64 electrons in a three-dimensional parabolic dot

N = 64 electrons have H = Σ½(pᵢ² + rᵢ²) + ΣV(rᵢⱼ) on ℝ³, in oscillator units, with V = 4/r for each of 2016 pair distances r. This is Hooke's atom with ω = 1/16 in atomic units. E is the ground-state energy.

Bounds are rounded outwards (lower ones down, upper ones up), and the constants in the tangent bound in the safe direction; a tiny safety margin can shift even round values. Gaps come from the printed numbers.

Filling shells gives 2 × 1.5 + 6 × 2.5 + 12 × 3.5 + 20 × 4.5 + 24 × 5.5 = 282 for V = 0, of which 280.5 is internal. Keeping fractions x of the internal kinetic energy and y of the trap leaves 280.5√(xy).

Tangent: convexity in r² gives 1/r ≥ 3/(2 × 6.45) − r²/(2 × 6.45³). Over 2016 pairs that uses 64 × 4/6.45³ ≤ 0.954028 of the trap, so E ≥ 1.5 + 280.5√0.045972 + 12096/6.45, at least 1936.99.

Pairs: give them 0.8 of the kinetic energy and 0.99 of the trap, as 1.6p²/64 + 0.99r²/128 + 4/r each. Its levels are certified to be at least 0.9659 if even and 0.9672 if odd, and the Young diagram [2³²] allows the most even pairs, (2016 − 960)/2 = 528. So E ≥ 1.5 + 280.5√(0.2 × 0.01) + 528 × 0.9659 + 1488 × 0.9672 ≥ 1963.23. Giving them everything, as Hall and Post do, yields 1963.63, which is better.

Onsager: centre a countercharge 64 on the centre of mass, ρ = 0, filling a ball of radius 6.45. Its potential is at least 96(1 − ρ²/124.8075)/6.45, and its self-energy is 2457.6/6.45. Spreading each electron in a ball of radius 6.45/∛64 costs at most 0.9∛64/6.45. As field energy is positive, ΣV + 0.95403 × ½Σρᵢ² ≥ 4 × (571.535 − 35.721) up to rounding, so E ≥ 1.5 + 280.5√0.04597 + 2143.256, at least 2204.89.

From above, average the C(30, 24) determinants of least quanta at internal frequency Ω. By relative quanta q, with 1/r in units of √(Ω/2π):
q | pairs | ⟨1/r⟩ | product
0 | 88909/928 | 2 | 191.614
1 | 14463/29 | 4/3 | 664.966
2 | 46455/232 | 7/6 | 233.610
3 | 16710/29 | 1 | 576.207
4 | 73335/464 | 11/12 | 144.879
5 | 9576/29 | 5/6 | 275.172
6 | 14903/232 | 25/32 | 50.185
7 | 2457/29 | 35/48 | 61.778
8 | 7245/928 | 133/192 | 5.408
The sum is 2203.819, so the energy is 1.5 + 140.25(Ω + 1/Ω) + 3516.786√Ω, and Ω = 0.18 gives E ≤ 2297.96.

Relative to the shift 2297.96 − 282, the gaps are 18% for the tangent, 17% for pairs and 4.6% for Onsager, so 2204.89 ≤ E ≤ 2297.96.

For other N:
N | free | tangent point | tangent bound | radius | Onsager | Ω | upper
32 | 114 | 5.15 | 607.57 | 5.15 | 674.50 | 0.23 | 716.28
63 | 276.5 | 6.4 | 1886.53 | 6.4 | 2147.15 | 0.18 | 2238.27
65 | 287.5 | 6.5 | 1987.49 | 6.45 | 2264.18 | 0.18 | 2358.32
128 | 708 | 8.1 | 6157.36 | 8.05 | 7136.16 | 0.14 | 7347.59